A wire network of nine cells at flux 3/10 per square

· 1 · · · ·
· 1 · 2 · ·
3 1 4 5 · ·
6 4 4 7 7 8
· 9 · · · ·

Equal digits mark the unit squares of one cell, and thin wires follow the cells' outlines. With f = 3/10 flux quanta per square, bound the lowest eigenvalue λ of (−i d/ds − a)², where a is the vector potential along a wire and junctions are Kirchhoff. In a superconductor, λ sets the Little–Parks shift of Tc.

Bounds are rounded outwards (lower ones down, upper ones up). Percentages come from the printed bounds.

From the picture's lower left corner, the junctions are at A(1, 3), B(2, 3), C(3, 3), D(4, 3), E(0, 2), F(1, 2), G(3, 2), H(4, 2), I(5, 2), J(1, 1), K(2, 1), L(3, 1), M(5, 1). A ring of length P whose flux is δ from an integer costs at least (2πδ/P)². Share out each wire's kinetic energy among rings:

cells enclosed | wires | P | flux | level | share | share×level ≥
2 | CD CD′ | 4 | 3/10 | 9π²/400 | 1/4 | 0.0555
3 | AE AF EF | 4 | 3/10 | 9π²/400 | 1/4 | 0.0555
5 | CD CG DH GH | 4 | 3/10 | 9π²/400 | 1/4 | 0.0555
7 | GH GL HI IM LM | 6 | 3/5 | 4π²/225 | 1/4 | 0.0438
8 | IM IM′ | 4 | 3/10 | 9π²/400 | 1/4 | 0.0555
9 | JK JK′ | 4 | 3/10 | 9π²/400 | 1/4 | 0.0555
1, 3, 6 | AB AE BF EJ FJ | 12 | 3/2 | π²/144 | 1/2 | 0.0342
1, 4, 7 | AB AF BC CG FJ GH HI IM JK KL LM | 16 | 12/5 | π²/400 | 1/4 | 0.0061
4, 5, 9 | BC BF CD DH FJ GH GL JK′ KL | 12 | 3/2 | π²/144 | 1/4 | 0.0171
4, 6, 9 | BC BF CG EF EJ GL JK′ KL | 12 | 3/2 | π²/144 | 1/4 | 0.0171
1, 3, 4, 6 | AB AE BC CG EJ GL JK KL | 14 | 12/5 | 4π²/1225 | 1/4 | 0.0080

No wire's shares may exceed 1 in all, and each wire collects share×level from every ring through it. The phase θ is for later.

wire | cells beside it | ℓ | θ = 2πf∫x dy | share used | cost per probability
AB | 1 | 5 | −6π/5 | 1 | 0.0342 + 0.0061 + 0.0080 = 0.0483
AE | 3 | 2 | 0 | 1 | 0.0555 + 0.0342 + 0.0080 = 0.0977
AF | 1, 3 | 1 | −3π/5 | 1/2 | 0.0555 + 0.0061 = 0.0616
BC | 4 | 1 | 0 | 1 | 0.0061 + 0.0171 + 0.0171 + 0.0080 = 0.0483
BF | 1, 4 | 2 | −6π/5 | 1 | 0.0342 + 0.0171 + 0.0171 = 0.0684
CD | 2, 5 | 1 | 0 | 3/4 | 0.0555 + 0.0555 + 0.0171 = 0.1281
CD′ | 2 | 3 | −3π/5 | 1/4 | 0.0555
CG | 4, 5 | 1 | −9π/5 | 1 | 0.0555 + 0.0061 + 0.0171 + 0.0080 = 0.0867
DH | 5 | 1 | −12π/5 | 1/2 | 0.0555 + 0.0171 = 0.0726
EF | 3, 6 | 1 | 0 | 1/2 | 0.0555 + 0.0171 = 0.0726
EJ | 6 | 2 | 0 | 1 | 0.0342 + 0.0171 + 0.0080 = 0.0593
FJ | 4, 6 | 1 | −3π/5 | 1 | 0.0342 + 0.0061 + 0.0171 = 0.0574
GH | 5, 7 | 1 | 0 | 1 | 0.0555 + 0.0438 + 0.0061 + 0.0171 = 0.1225
GL | 4, 7 | 1 | −9π/5 | 1 | 0.0438 + 0.0171 + 0.0171 + 0.0080 = 0.0860
HI | 7 | 1 | 0 | 1/2 | 0.0438 + 0.0061 = 0.0499
IM | 7, 8 | 1 | −3π | 3/4 | 0.0438 + 0.0555 + 0.0061 = 0.1054
IM′ | 8 | 3 | −18π/5 | 1/4 | 0.0555
JK | 4, 9 | 1 | 0 | 3/4 | 0.0555 + 0.0061 + 0.0080 = 0.0696
JK′ | 9 | 3 | 3π/5 | 3/4 | 0.0555 + 0.0171 + 0.0171 = 0.0897
KL | 4 | 1 | 0 | 1 | 0.0061 + 0.0171 + 0.0171 + 0.0080 = 0.0483
LM | 7 | 2 | 0 | 1/2 | 0.0438 + 0.0061 = 0.0499

The cheapest wire bounds the whole, so λ ≥ 0.0483, set by AB, BC and KL. From above, London's trial state has constant modulus. If its phase winds (1, 0, 0, 1, 0, 0, 1, 0, 0) times around the cells, its loop currents 2πj obey Kirchhoff's equations, with lengths as resistances and winding − flux as the source:

8j₁ − j₃ − 2j₄ = 1 − 9/10
4j₂ − j₅ = −3/10
−j₁ + 4j₃ − j₆ = −3/10
−2j₁ + 8j₄ − j₅ − j₆ − j₇ − j₉ = 1 − 9/10
−j₂ − j₄ + 4j₅ − j₇ = −3/10
−j₃ − j₄ + 4j₆ = −3/10
−j₄ − j₅ + 6j₇ − j₈ = 1 − 3/5
−j₇ + 4j₈ = −3/10
−j₄ + 4j₉ = −3/10

Thus j ≈ (−0.00516, −0.09885, −0.10266, −0.01931, −0.09540, −0.10549, 0.03657, −0.06586, −0.07983), and Σj×(right side) ≈ 0.17661. Times 4π², over the total length 35, this gives λ ≤ 0.1993. The windings (1, 0, 0, 1, 0, 1, 1, 0, 0) give the next-lowest value, 0.2770.

Solving on each wire gives an exact count. The levels below k² number Σ⌊kℓ/π⌋ plus the negative pivots of the Hermitian matrix with diagonal Σ cot kℓ and off-diagonals −Σexp(iθ)/sin kℓ.

Here every kℓ is below π, so only the pivots count.

k | pivots, A to M | count
0.3686 | 3.41, 3.10, 5.78, 4.46, 4.04, 1.97, 5.14, 4.93, 4.12, 3.68, 3.77, 1.20, 0.032 | 0
0.3687 | 3.41, 3.09, 5.78, 4.46, 4.04, 1.97, 5.14, 4.92, 4.11, 3.67, 3.76, 1.18, −0.014 | 1

The count gives 0.135865 ≤ λ ≤ 0.135940. The rings reach 36% of that upper bound, and London's exceeds it by 47%.

The three methods at this and other fields:

flux f | rings' bound, best shares | λ | London's bound | windings
1/16 | 0.0215 | 0.0392 to 0.0393 | 0.0400 | (0, 0, 0, 0, 0, 0, 0, 0, 0)
1/8 | 0.0516 | 0.0903 to 0.0904 | 0.0978 | (0, 0, 0, 1, 0, 0, 0, 0, 0)
3/16 | 0.0636 | 0.137 to 0.138 | 0.153 | (1, 0, 0, 1, 0, 0, 0, 0, 0)
1/4 | 0.0479 | 0.129 to 0.130 | 0.163 | (1, 0, 0, 1, 0, 0, 1, 0, 0)
3/10 | 0.0488 | 0.135865 to 0.135940 | 0.200 | (1, 0, 0, 1, 0, 0, 1, 0, 0)
3/8 | 0.0590 | 0.162 to 0.163 | 0.326 | (1, 0, 0, 1, 0, 1, 1, 0, 0)
1/2 | 0.0943 | 0.198 to 0.199 | 0.392 | (2, 0, 0, 1, 1, 1, 1, 0, 1)